Extended Bose–Hubbard model on the two-leg ladder at fixed chemical potential: moment bootstrap

Each site of the infinite two-leg ladder holds any number of bosons, n = b†b. A site has 2 leg bonds and 1 rung bond.
H = −Σ_leg (b_i†b_j + h.c.) − 3 Σ_rung (b_i†b_j + h.c.) + Σ_leg n_i n_j + 3 Σ_rung n_i n_j + (5/2) Σ n_i(n_i − 1) − 5 Σ n_i.
Bound e, the lowest energy per site over all particle numbers.

Bounds and proved ranges are rounded outwards (lower ends down, upper ends up). Gaps come from the rounded bounds.

For a first lower bound, dropping (b_i − b_j)†(b_i − b_j) ≥ 0 and n_i n_j ≥ 0 from every bond leaves (5/2)n(n − 1) − 10n on each site. For n = 0, 1, 2, … this convex function starts 0, −10, −15, −15, −10, so e ≥ −15.

Trial states give the upper bounds −5.695 from a mean-field product with ⟨n⟩ = 1.11 and |⟨b⟩| = 1.01; −6.248 from a product of clusters of 4 sites; −6.217, −6.355, −6.370 and −6.373 from matrix-product states of bond dimension 2, 4, 8 and 12.

The bootstrap works with the moments of a large periodic lattice's ground state, which stays a ground state when averaged over the space group, complex conjugation and the global phase. Let 1 be a neighbour of site 0 across a leg bond and 2 be a neighbour across a rung bond, and average over the choices. Then
e = −5⟨n⟩ + (5/2)⟨b†²b²⟩ − 2⟨b₀†b₁⟩ − 3⟨b₀†b₂⟩ + ⟨n₀n₁⟩ + (3/2)⟨n₀n₂⟩.
Minimizing this under constraints that the ground state obeys gives a lower bound. For any operators O, the matrix ⟨O†O′⟩ is positive (positivity), and ⟨[H, O]⟩ = 0 (stationarity). As no O can lower the energy, the matrix G(O, O′) = ½⟨O†[H, O′] + O′†[H, O]⟩ is positive too (stability). For example,
G(b, b) = 5⟨n⟩ − 5⟨b†²b²⟩ + 2⟨b₀†b₁⟩ + 3⟨b₀†b₂⟩ − 2⟨n₀n₁⟩ − 3⟨n₀n₂⟩
G(b†, b†) = −5 + 10⟨n⟩ + 5⟨b†²b²⟩ − 2⟨b₀†b₁⟩ − 3⟨b₀†b₂⟩ + 2⟨n₀n₁⟩ + 3⟨n₀n₂⟩
G(n, n) = 2⟨b₀†b₁⟩ + 3⟨b₀†b₂⟩
G(b², b²) = 5⟨b†²b²⟩ − 10⟨b†³b³⟩ + 4⟨b₀†²b₀b₁⟩ + 6⟨b₀†²b₀b₂⟩ − 4⟨b₀†²b₁†b₀²b₁⟩ − 6⟨b₀†²b₂†b₀²b₂⟩
G(b†b², b†b²) = −10⟨b†³b³⟩ − 5⟨b†⁴b⁴⟩ + 4⟨b₀†²b₀b₁⟩ + 6⟨b₀†²b₀b₂⟩ − 2⟨b₀†²b₁†b₀²b₁⟩ − 3⟨b₀†²b₂†b₀²b₂⟩ + 2⟨b₀†³b₀²b₁⟩ + 3⟨b₀†³b₀²b₂⟩ − 2⟨b₀†³b₁†b₀³b₁⟩ − 3⟨b₀†³b₂†b₀³b₂⟩
G(b†², b†²) = −10 + 60⟨n⟩ + 55⟨b†²b²⟩ + 10⟨b†³b³⟩ − 8⟨b₀†b₁⟩ − 12⟨b₀†b₂⟩ + 16⟨n₀n₁⟩ + 24⟨n₀n₂⟩ − 4⟨b₀†²b₀b₁⟩ − 6⟨b₀†²b₀b₂⟩ + 4⟨b₀†²b₁†b₀²b₁⟩ + 6⟨b₀†²b₂†b₀²b₂⟩
G(b, b†b²) = −5⟨b†³b³⟩ + 2⟨b₀†²b₀b₁⟩ + 3⟨b₀†²b₀b₂⟩ − 2⟨b₀†²b₁†b₀²b₁⟩ − 3⟨b₀†²b₂†b₀²b₂⟩

The first rung is positivity for the operators 1, b₀², b₀³, and b, b† and n on site 0 and its 3 neighbours. Later rungs add stationarity and stability, which grow with the moments in use, and these groups of operators with their adjoints (not counting any that the first rung has):
hops (6 operators): b_i†b_j, n_j on bonds at site 0
far (48 operators): b within seven steps
two-step (14 operators): b_i†b_k for two-step paths that contain site 0
cubics (32 operators): b_i, n_i b_i, n_i b_j, b_i†b_j² on the hops' bonds
pairs (13 operators): b_i², b_i b_j there
quartics (19 operators): b_i†²b_i², b_i†²b_i b_j, n_i n_j there
integers: ⟨O†(n₀ − m)(n₀ − m − 1)O′⟩ is positive, for m = 0…3 and O of degree 2 or less
Each dual certificate is checked in interval arithmetic. Its residual is controlled by a priori bounds ⟨b†ᵏbᵏ⟩ ≤ 3.0, 6.0, 11, 16, … for k = 1, 2, …, which follow from G(bᵏ, bᵏ) ≥ 0.

Each row keeps the earlier constraints. Where there was a choice, the first column shows the gap that each candidate would leave, and the best was taken. Gaps to −6.373 are relative to the size of the best trial state's hopping energy, which is 5.42.
gap if added | added | moments | largest matrix | e ≥ | gap | seconds (other candidates excluded)
– | first rung | 11 | 5 | −7.813 | 27% | 0.02
– | stationarity and stability | 25 | 5 | −7.813 | 27% | 0.03
hops 8.0%, far 27%, two-step 27%, cubics 18%, pairs 27%, quartics 27%, integers 27% | hops | 88 | 11 | −6.809 | 8.0% | 0.05
far 8.0%, two-step 5.1%, cubics 6.6%, pairs 6.7%, quartics 6.2%, integers 8.0% | two-step | 104 | 25 | −6.652 | 5.1% | 0.08
far 4.9%, cubics 4.5%, pairs 3.9%, quartics 3.8%, integers 5.1% | quartics | 236 | 44 | −6.577 | 3.8% | 0.2
far 3.5%, cubics 3.2%, pairs 3.5%, integers 3.8% | cubics | 506 | 44 | −6.547 | 3.2% | 0.7
far 2.0%, pairs 3.2%, integers 3.2% | far | 1405 | 44 | −6.482 | 2.0% | 5
pairs 2.0%, integers 2.0% | integers | 1412 | 44 | −6.482 | 2.0% | 4
– | pairs | 1412 | 44 | −6.481 | 2.0% | 6
The last rung has 128 stationarity equations. Its gap is 3.7% without stability, 3.4% without hops, 3.3% without cubics, 3.2% without far, 3.0% without quartics, 3.0% without two-step, 2.2% without stationarity and still 2.0% without integers or without pairs.

Some optimal moments of the first and last rungs follow. They are uncertified, and quantities at an optimum use their unrounded values. Extremizing a moment on the last rung, with the energy held below the best trial state's, proves a range for it. A dash marks a first-rung moment that isn't in e, or a range that wasn't calculated.
moment | first rung | last rung | proved range
⟨n⟩ | 1.25 | 1.17 | 1.07 to 1.27
⟨b†²b²⟩ | 88.61 | 0.83 | 0.65 to 1.02
⟨b₀†b₁⟩ | 1.25 | 1.01 | 0.83 to 1.12
⟨b₀†b₂⟩ | 1.250 | 1.146 | –
⟨n₀n₁⟩ | −86.734 | 1.221 | –
⟨b†³b³⟩ | – | 0.316 | –
At the last optimum, G(b, b†b²)² ≤ G(b, b) G(b†b², b†b²) reads 0.0369² ≤ 1.67 × 3.79. The density is strictly between 1 and 2, which excludes a Mott insulator of integer filling. Maximizing e under the same constraints, with no trial state, gives e ≤ −3.961. In all, −6.481 ≤ e ≤ −6.373. Fitted to the last rung's moments, the operator A ≈ b₀ − 0.15n₀b₀ − 0.073 Σ_leg b_j − 1.07 Σ_rung b_j + 0.011n₀ Σ_leg b_j + 0.24n₀ Σ_rung b_j + 0.12 Σ_leg n_j b_j − 0.13 Σ_rung n_j b_j has ⟨A†A⟩ = 0.0065 before rounding, against 1.2 for its first term alone, so its square is a nearly tight constraint.

With stationarity, stability, hops, two-step and quartics added, at other chemical potentials:
coefficient of Σ n | e ≥ | trial state's e | ⟨n⟩
−5/2 | −3.96 | −3.78 | 0.72 to 1.05
−15/4 | −5.19 | −4.99 | 0.85 to 1.18
−25/4 | −8.13 | −7.90 | 1.10 to 1.43
−15/2 | −9.84 | −9.60 | 1.23 to 1.56